Moment hierarchy for the transverse-field Ising antiferromagnet on the frustrated bilayer dice lattice, J = (1, 1, 1, 1), h = 1.5

Spins 1/2 with Pauli matrices X, Y, Z sit on the infinite frustrated bilayer dice lattice. Its 2D cell has six sites (A1, A2, B1 to B4), and B1(−1,0) is B1 shifted by (−1,0) cells. Each cell's 27 bonds form four symmetry classes:
class 1, J₁ = 1: A1–B1, A1–B1(−1,0), A1–B1(−1,1), A1–B2, A1–B2(−1,0), A1–B2(0,−1), A2–B3, A2–B3(−1,0), A2–B3(0,−1), A2–B4, A2–B4(−1,0), A2–B4(−1,1) (in a layer, making separate nets)
class 2, J₂ = 1: B1–B4, B2–B3 (rungs, making dimers)
class 3, J₃ = 1: A1–A2 (rungs, making dimers)
class 4, J₄ = 1: A1–B3, A1–B3(−1,0), A1–B3(0,−1), A1–B4, A1–B4(−1,0), A1–B4(−1,1), A2–B1, A2–B1(−1,0), A2–B1(−1,1), A2–B2, A2–B2(−1,0), A2–B2(0,−1) (diagonals between the layers, making separate nets)
H = Σ J ZᵢZⱼ − h Σ Xᵢ counts each bond once, with h = 1.5. Bound the ground-state energy per site, e.

Bounds and proved ranges are rounded outwards (lower ends down, upper ends up), and a tiny safety margin can shift even round values. Gaps and percentages come from the printed numbers.

Let z₁, z₂, z₃, z₄ be the means of ⟨ZZ⟩ over each class and x(A), x(B) those of ⟨X⟩ over each letter's sites. Then e = 2z₁ + (1/3)z₂ + (1/6)z₃ + 2z₄ − 0.5 x(A) − x(B). Squares give a first bound. Products are symmetrized, so that anticommuting strings cancel, and a string outside H is bounded by ±1.
Call A1 site 0 and B1, B2, B1(−1,0), B2(−1,0), B2(0,−1), B1(−1,1), A2, B3, B4, B3(−1,0), B3(0,−1), B4(−1,0), B4(−1,1) sites 1 to 13, with T₁ = Z₀Z₁+Z₀Z₂+Z₀Z₃+Z₀Z₄+Z₀Z₅+Z₀Z₆, T₂ = Z₀Z₇, T₃ = Z₀Z₈+Z₀Z₉+Z₀Z₁₀+Z₀Z₁₁+Z₀Z₁₂+Z₀Z₁₃ and T₄ = X₀. For V = −2.48 − 0.18 T₁ + 0.13 T₂ − 0.18 T₃ + T₄,
  0 ≤ V² = 6.1504 + 0.8928 T₁ − 0.6448 T₂ + 0.8928 T₃ − 4.96 T₄ + 0.0324 T₁² − 0.0468 T₁T₂ + 0.0648 T₁T₃ − 0.36 T₁T₄ + 0.0169 T₂² − 0.0468 T₂T₃ + 0.26 T₂T₄ + 0.0324 T₃² − 0.36 T₃T₄ + T₄².
On average T₁ = 6z₁, T₂ = z₃, T₃ = 6z₄, T₄ = x(A), T₁² ≤ 36, T₁T₂ = 6z₄, T₁T₃ ≤ 30 + 6z₂, T₁T₄ = 0, T₂² = 1, T₂T₃ = 6z₁, T₂T₄ = 0, T₃² ≤ 36, T₃T₄ = 0 and T₄² = 1, so 5.076 z₁ + 0.3888 z₂ − 0.6448 z₃ + 5.076 z₄ − 4.96 x(A) ≥ −11.4441.
Call B1 site 0 and A1, A1(1,0), A1(1,−1), B4, A2, A2(1,0), A2(1,−1) sites 1 to 7, with T₁ = Z₀Z₁+Z₀Z₂+Z₀Z₃, T₂ = Z₀Z₄, T₃ = Z₀Z₅+Z₀Z₆+Z₀Z₇ and T₄ = X₀. For V = −2.57 − 0.44 T₁ − 0.29 T₂ − 0.44 T₃ + T₄,
  0 ≤ V² = 6.6049 + 2.2616 T₁ + 1.4906 T₂ + 2.2616 T₃ − 5.14 T₄ + 0.1936 T₁² + 0.2552 T₁T₂ + 0.3872 T₁T₃ − 0.88 T₁T₄ + 0.0841 T₂² + 0.2552 T₂T₃ − 0.58 T₂T₄ + 0.1936 T₃² − 0.88 T₃T₄ + T₄².
On average T₁ = 3z₁, T₂ = z₂, T₃ = 3z₄, T₄ = x(B), T₁² ≤ 9, T₁T₂ = 3z₄, T₁T₃ ≤ 6 + 3z₃, T₁T₄ = 0, T₂² = 1, T₂T₃ = 3z₁, T₂T₄ = 0, T₃² ≤ 9, T₃T₄ = 0 and T₄² = 1, so 7.5504 z₁ + 1.4906 z₂ + 1.1616 z₃ + 7.5504 z₄ − 5.14 x(B) ≥ −13.497.
Multiplying by 0.1008 and 0.1946 and adding gives e ≥ −3.78009 + R, with the remainder R = 0.01904 z₁ + 0.00408 z₂ + 0.00562 z₃ + 0.01904 z₄ − 0.00004 x(A) + 0.00025 x(B) (rounded away from zero). Since z₁ ≥ −1, z₂ ≥ −1, z₃ ≥ −1, z₄ ≥ −1, x(A) ≤ 1 and x(B) ≥ −1, R ≥ −0.04807. So e ≥ −3.8282.

Any state bounds e from above. These repeat a unit along the given cell vectors, perhaps with commuting or disjoint gates on top, so that interval arithmetic can evaluate them on the infinite lattice.
optimized unit | repeated by | e ≤
six unentangled spins | (1,0) (0,1) | −3.6817
six spins with 27 commuting gates exp(−iθSᶻSᶻ), one a bond, in local axes | (1,0) (0,1) | −3.6820
one 16-site and one 2-site cluster | (1,1) (1,−2) | −3.6819
one 16-site and one 2-site cluster joined by four 4-site gates | (1,1) (1,−2) | −3.6819

The matrix ⟨P†Q⟩ over any list of operators is positive semidefinite in every state. A ground state averaged over symmetries keeps its energy, so entries can be equated under translations and 24 point operations, and many vanish or coincide by spin symmetries and time reversal. Optimizing over the remaining entries, or moments, is a semidefinite program, whose dual certificate is verified in interval arithmetic. Lists are centred on A1 and B1, with 1 included, and reach is the sum of an operator's sites' distances from the centre, in bonds. For example, with A1, B1, A2, B3 as sites 0 to 3, the matrix's real part includes
P \ Q | Z₀ | Z₁ | Z₂ | Z₃ | iY₀
Z₀ | 1 | z₁ | z₃ | z₄ | x(A)
Z₁ | z₁ | 1 | z₄ | ⟨Z₁Z₃⟩ | 0
Z₂ | z₃ | z₄ | 1 | z₁ | 0
Z₃ | z₄ | ⟨Z₁Z₃⟩ | z₁ | 1 | 0
iY₀ | x(A) | 0 | 0 | 0 | 1

rung | operators added (how many at each centre) | moments | e ≥ | relative gap to −3.6820 | seconds
1 | X, Y, Z to reach 1 (42+24); H's own bond strings to reach 1 (13+7) | 60 | −3.6983 | 0.44% | <0.1
2 | X, Y, Z to reach 2 (78+96); H's own bond strings to reach 4 (85+88) | 351 | −3.6909 | 0.24% | 0.4
3 | other Pauli strings on bonds to reach 2 (248+128) | 1133 | −3.6823 | 0.0081% | 3
4 | X, Y, Z to reach 6 (546+600); H's own bond strings to reach 6 (199+181) | 3751 | −3.6822 | 0.0054% | 51

Starting from rung 3's −3.6823, each group of operators is either dropped or extended by one shell, and the extensions' gains were used to choose rung 4:
operators | e ≥ if dropped | next reach (how many) | moments | e ≥ if extended
X, Y, Z | −3.6824 | 3 (186+150) | 1507 | −3.6823
H's own bond strings | −3.6824 | 5 (181+172) | 1651 | −3.6823
other Pauli strings on bonds | −3.6909 | not run | – | –

Rung 4 raises the −3.8282 worked out above to −3.6822, with a separate certificate that isn't printed. So −3.6822 ≤ e ≤ −3.6820. Minimizing and maximizing a mean under rung 3 and e ≤ −3.6820 bounds it too.
symmetry-averaged mean | rung 4, uncertified | best trial state | proved range
z₁ | −0.948 | −0.948 | −0.952 to −0.943
z₂ | 0.916 | 0.916 | 0.909 to 0.923
z₃ | 0.980 | 0.980 | not run
z₄ | −0.948 | −0.948 | not run
x(A) | 0.143 | 0.142 | not run
x(B) | 0.289 | 0.289 | 0.278 to 0.301
ZZ on A1–A1(1,0) (2 steps) | 0.980 | not run | 0.976 to 0.983
ZZ on A1–A2(1,0) (2 steps) | 0.980 | not run | 0.976 to 0.983
ZZ on A1–B1(0,1) (3 steps) | −0.947 | not run | −0.952 to −0.943
ZZ on A1–B4(0,1) (3 steps) | −0.947 | not run | not run
ZZ on A1–A1(1,1) (4 steps) | 0.980 | not run | not run

At other values of h, rung 3 and a state with commuting gates, its repeating unit and angles chosen afresh for each row, give these bounds, beside some of the rung's uncertified means:
h | e ≥ | e ≤ | relative gap | x(A) | x(B) | ZZ on A1–A1(1,0)
0 | −3.5001 | −3.4999 | 0.0057% | 0.00 | 0.00 | 1.00
0.5 | −3.5205 | −3.5204 | 0.0028% | 0.05 | 0.10 | 1.00
1 | −3.5815 | −3.5813 | 0.0056% | 0.09 | 0.20 | 0.99
2 | −3.8218 | −3.8211 | 0.018% | 0.20 | 0.38 | 0.96
2.5 | −3.9990 | −3.9973 | 0.043% | 0.26 | 0.46 | 0.93
3.5 | −4.4633 | −4.4563 | 0.16% | 0.40 | 0.61 | 0.84